Rabi model with a Stark term and a Kerr term: which of two sectors lies lower

A doublet (σz = ±1, σ₊ = σ₋† = |↑⟩⟨↓|) couples to an untruncated oscillator a. In units of a's quantum,
H = a†a + 2.5σz − 0.1σz a†a + 0.25a†²a² + 1.5(a + a†)(σ₊ + σ₋).
E₁ is the lowest energy among the states that H connects to |0,↓⟩ (no quanta), and E₂ the same for |0,↑⟩. Enclose E₂ − E₁.

Bounds are rounded outwards (lower ones down, upper ones up), and pivots are rounded down. Gaps come from the printed numbers.

First sector. aσ₊ annihilates |0,↓⟩, and a†σ₊ and a†σ₋ alternately generate |0,↓⟩, |1,↑⟩, |2,↓⟩, |3,↑⟩, |4,↓⟩, …. In this chain d(n) = ⟨n|H|n⟩ and β(n) = ⟨n−1|H|n⟩², counting sites from 0.
|2j,↓⟩: d(2j) = 2j − 2.5 + 0.1(2j) + 0.25(2j)(2j−1) = j² + 1.7j − 2.5, β(2j) = 2.25(2j).
|2j+1,↑⟩: d(2j+1) = (2j+1) + 2.5 − 0.1(2j+1) + 0.25(2j+1)(2j) = j² + 2.3j + 3.4, β(2j+1) = 2.25(2j+1).
Thus d = −2.5, 3.4, 0.2, 6.7, 4.9, 12, 11.6, 19.3, … and β = 0, 2.25, 4.5, 6.75, 9, 11.25, 13.5, 15.75, ….

Second sector. aσ₋ annihilates |0,↑⟩, and a†σ₋ and a†σ₊ alternately generate |0,↑⟩, |1,↓⟩, |2,↑⟩, |3,↓⟩, |4,↑⟩, ….
|2j,↑⟩: d(2j) = 2j + 2.5 − 0.1(2j) + 0.25(2j)(2j−1) = j² + 1.3j + 2.5, β(2j) = 2.25(2j).
|2j+1,↓⟩: d(2j+1) = (2j+1) − 2.5 + 0.1(2j+1) + 0.25(2j+1)(2j) = j² + 2.7j − 1.4, β(2j+1) = 2.25(2j+1).
Thus d = 2.5, −1.4, 4.8, 2.3, 9.1, 8, 15.4, 15.7, … and β = 0, 2.25, 4.5, 6.75, 9, 11.25, 13.5, 15.75, ….

In the first sector, ψ = (50, −17, 15, −4, 2) has Σψ² = 3034 and Σdψ² = −6250 + 982.6 + 45 + 107.2 + 19.6 = −5095.6, and the links subtract 2(850√2.25 + 255√4.5 + 60√6.75 + 8√9) ≥ 3991.6, so ⟨H⟩ ≤ (−5095.6 − 3991.6)/3034 ≤ −2.995. For any weight q > 0, a link can lower the energy by at most qψ(n)² + (β/q)ψ(n−1)², by a completed square. So H ≥ diag R, with R(n) = d(n) − q(n) − β(n+1)/q(n+1) and q(0) = 0. In the second sector, q(2j) = 2(2j) and q(2j+1) = 1.25(2j+1) give
R(2j) = j² + 1.3j + 2.5 − 2(2j) − 1.8 = j² − 2.7j + 0.7,
R(2j+1) = j² + 2.7j − 1.4 − 1.25(2j+1) − 1.125 = j² + 0.2j − 3.775.
Beyond site 4, R(n) ≥ R(5) = 0.625 ≥ x = −2.624, so there the pivots of H − x, eliminated inwards by p(n) = d(n) − x − β(n+1)/p(n+1), are at least q(n). From q(5) = 6.25, rounding down:
p(4): 11.724 − 11.25/6.25 → 9.924
p(3): 4.924 − 9/9.924 → 4.017
p(2): 7.424 − 6.75/4.017 → 5.743
p(1): 1.224 − 4.5/5.743 → 0.44
p(0): 5.124 − 2.25/0.44 → 0.01
All are positive, so E₂ ≥ −2.624 > −2.995 ≥ E₁.

Conversely, for E₂, ψ = (15, −50, 18, −11, 3) has Σψ² = 3179 and Σdψ² = 562.5 − 3500 + 1555.2 + 278.3 + 81.9 = −1022.1, and the links subtract 2(750√2.25 + 900√4.5 + 198√6.75 + 33√9) ≥ 7295.2, so ⟨H⟩ ≤ (−1022.1 − 7295.2)/3179 ≤ −2.616. For E₁, q(2j) = 1.5(2j) and q(2j+1) = 1.5(2j+1) give
R(2j) = j² + 1.7j − 2.5 − 1.5(2j) − 1.5 = j² − 1.3j − 4,
R(2j+1) = j² + 2.3j + 3.4 − 1.5(2j+1) − 1.5 = j² − 0.7j + 0.4.
Beyond site 4, R(n) ≥ R(6) = 1.1 ≥ x = −3, and from q(5) = 7.5:
p(4): 7.9 − 11.25/7.5 → 6.4
p(3): 9.7 − 9/6.4 → 8.293
p(2): 3.2 − 6.75/8.293 → 2.386
p(1): 6.4 − 4.5/2.386 → 4.513
p(0): 0.5 − 2.25/4.513 → 0.001
Hence 0.371 ≤ E₂ − E₁ ≤ −2.616 + 3 = 0.384.

With more digits, and the two gaps' sum relative to the splitting of about 0.377:
last site kept | E₁ | E₂ | both gaps/splitting | decided | time
1 | [−4.30, −2.85] | [−2.94, −1.91] | 6.6 | no | 6 ms
2 | [−3.08, −2.95] | [−2.64, −2.47] | 0.80 | yes | 7 ms
3 | [−2.9994, −2.9905] | [−2.634, −2.590] | 0.14 | yes | 7 ms
4 | [−2.9988, −2.9968] | [−2.6229, −2.6169] | 0.021 | yes | 6 ms
6 | [−2.9977501, −2.9977426] | [−2.620449, −2.620415] | 1.1e-4 | yes | 7 ms
So 0.377293 ≤ E₂ − E₁ ≤ 0.377336 from the last row, against 1.1 without the coupling. The last row's upper states have ⟨a†a⟩ ≈ 0.260 and ⟨σz⟩ ≈ −0.804, against ⟨a†a⟩ ≈ 1.14 and ⟨σz⟩ ≈ −0.648 (uncertified).

With the couplings scaled by λ:
λ | E₂ − E₁
0.25 | [1.04, 1.05]
0.5 | [0.882, 0.883]
0.75 | [0.644, 0.645]
1 | [0.377, 0.378]
1.25 | [0.155, 0.156]
1.5 | [0.0386, 0.0387]
2 | [−0.00499, −0.00498]
Both levels are continuous in λ, so they cross between λ = 1.5 and 2.